Barta and Temple with polynomials for a Coulomb-plus-quadratic potential in a disc

(a) A particle in the unit disc, with ψ = 0 on the boundary, has H = −∇² + V with V = −2/r − 12r² (ħ²/2m = 1). E₀ is its lowest energy with angular momentum ℓ = 1. Enclose E₀.
(b) As in (a), with V = −2/r − 20r².

Bounds are rounded outwards (lower ones down, upper ones up), the second level without V is rounded down, and energy variances are rounded up. Gaps and percentages come from the rounded numbers as printed.

(a) Writing ψ = re^(iθ)f(r) makes f a radial function in 4 dimensions, with ∇²f = f″ + 3f′/r and weight r³.

If f > 0 inside, Barta's inequality gives E₀ ≥ inf U, where U = Hf/f.

For f = (1 − r)(1 − r/3) = 1 − 4r/3 + r²/3, Hf = 2/r − 2r/3 − 12r² + 16r³ − 4r⁴, and
  r(3 − r)(1 − r)(U − 13/3) = 6 − 13r + 46r²/3 − 121r³/3 + 48r⁴ − 12r⁵ = (r − 2/3)²[r²(32 − 12r) + 23r/3 + 10/3] + 8(r − 3/4)² + 1/54 + r/27 ≥ 0
so E₀ ≥ 13/3 > 4.333.

For f = (1 − r)(1 + r/3 − r²/3) = 1 − 2r/3 − 2r²/3 + r³/3, Hf = 20/3 − 11r/3 − 38r²/3 + 8r³ + 8r⁴ − 4r⁵, and
  (1 − r)(3 + r − r²)(U − 65/12) = 15/4 − r/6 − 163r²/6 + 223r³/12 + 24r⁴ − 12r⁵ = r(r − 7/12)²[(1 − r)(2 + 12r) + 97/3] + (683/72)(r − 5/8)² + 205/4608 + 7r/864 ≥ 0
so E₀ ≥ 65/12 > 5.416.

Without V the second level of this sector is j² > 49, with j the second zero of the Bessel function of order 1. As for hydrogen, −(1/10)∇² − 2/r ≥ −(2/3)²/(1/10) = −40/9, which leaves 9/10 of the kinetic energy. As
  V + 2/r + 12 = 12 − 12r² = 12(1 − r²) ≥ 0
H's second level is E₁ ≥ 441/10 − 40/9 − 12 > 27 = ρ. If E₁ ≥ ρ, then (H − E₀)(H − ρ) ≥ 0, so a state of mean energy η < ρ and variance σ² gives Temple's bounds η − σ²/(ρ − η) ≤ E₀ ≤ η.

For f = 1 − r/2 − 5r²/4 + 3r³/4, (H − 7)f = −1/(2r) + 4 − 21r/4 − 19r²/4 + 3r³/4 + 15r⁴ − 9r⁵. Averaging over the normalized measure, ⟨rⁿ⟩ = 4/(n + 4). Then
  ‖f‖² = ⟨1 − r − 9r²/4 + 11r³/4 + 13r⁴/16 − 15r⁵/8 + 9r⁶/16⟩ = 1 − 4/5 − 3/2 + 11/7 + 13/32 − 5/6 + 9/40 = 233/3360
  (f, (H − 7)f) = ⟨−1/(2r) + 17/4 − 53r/8 − 15r²/2 + 203r³/16 + 133r⁴/8 − 21r⁵ − 219r⁶/16 + 45r⁷/2 − 27r⁸/4⟩ = −2/3 + 17/4 − 53/10 − 5 + 29/4 + 133/16 − 28/3 − 219/40 + 90/11 − 9/4 = −27/880
  ‖(H − 7)f‖² = ⟨1/(4r²) − 4/r + 85/4 − 149r/4 − 179r²/16 + 327r³/8 + 2299r⁴/16 − 1893r⁵/8 − 759r⁶/16 + 108r⁷ + 423r⁸/2 − 270r⁹ + 81r¹⁰⟩ = 1/2 − 16/3 + 85/4 − 149/5 − 179/24 + 327/14 + 2299/32 − 631/6 − 759/40 + 432/11 + 141/2 − 1080/13 + 162/7 = 3859/68640
so η = 7 + (−27/880)/(233/3360) = 16807/2563 and σ² = (3859/68640)/(233/3360) − (1134/2563)² < 0.615. Thus E₀ ≥ 16807/2563 − 0.615/(27 − 16807/2563) > 6.527.

So 6.527 ≤ E₀ ≤ 6.558, a gap of 0.21% of the kinetic energy (14.7). Numerically (uncertified) E₀ ≈ 6.5453. On the same scale the lower bounds 4.333, 5.416 and 6.527 miss it by 15%, 7.7% and 0.12%, and the upper by 0.086%.

(b) For f = (1 − r)(1 + r/3) = 1 − 2r/3 − r²/3, Hf = 4 + 2r/3 − 20r² + 40r³/3 + 20r⁴/3, and
  (1 − r)(3 + r)(U − 15/8) = 51/8 + 23r/4 − 465r²/8 + 40r³ + 20r⁴ = (r − 5/8)²(229/16 + 65r + 20r²) + (r − 7/8)² + 19/1024 ≥ 0
so E₀ ≥ 15/8 = 1.875.

As for hydrogen, −(1/10)∇² − 2/r ≥ −(2/3)²/(1/10) = −40/9, which leaves 9/10 of the kinetic energy. As
  V + 2/r + 20 = 20 − 20r² = 20(1 − r²) ≥ 0
H's second level is E₁ ≥ 441/10 − 40/9 − 20 > 19 = ρ.

For f = 1 − 2r² + r³, (H − 4)f = −2/r + 12 − 11r − 14r² − 4r³ + 40r⁴ − 20r⁵. Averaging over the normalized measure, ⟨rⁿ⟩ = 4/(n + 4). Then
  ‖f‖² = ⟨1 − 4r² + 2r³ + 4r⁴ − 4r⁵ + r⁶⟩ = 1 − 8/3 + 8/7 + 2 − 16/9 + 2/5 = 31/315
  (f, (H − 4)f) = ⟨−2/r + 12 − 7r − 40r² + 30r³ + 57r⁴ − 26r⁵ − 84r⁶ + 80r⁷ − 20r⁸⟩ = −8/3 + 12 − 28/5 − 80/3 + 120/7 + 57/2 − 104/9 − 168/5 + 320/11 − 20/3 = −151/6930
  ‖(H − 4)f‖² = ⟨4/r² − 48/r + 188 − 208r − 199r² + 52r³ + 1324r⁴ − 1248r⁵ − 664r⁶ + 240r⁷ + 1760r⁸ − 1600r⁹ + 400r¹⁰⟩ = 8 − 64 + 188 − 832/5 − 398/3 + 208/7 + 662 − 1664/3 − 1328/5 + 960/11 + 1760/3 − 6400/13 + 800/7 = 128/429
so η = 4 + (−151/6930)/(31/315) = 2577/682 and σ² = (128/429)/(31/315) − (151/682)² < 2.99. Thus E₀ ≥ 2577/682 − 2.99/(19 − 2577/682) > 3.582.

So 3.582 ≤ E₀ ≤ 3.779, a gap of 1.3% of the kinetic energy (14.8). Numerically (uncertified) E₀ ≈ 3.7551. On the same scale the lower bounds 1.875 and 3.582 miss it by 13% and 1.2%, and the upper by 0.16%.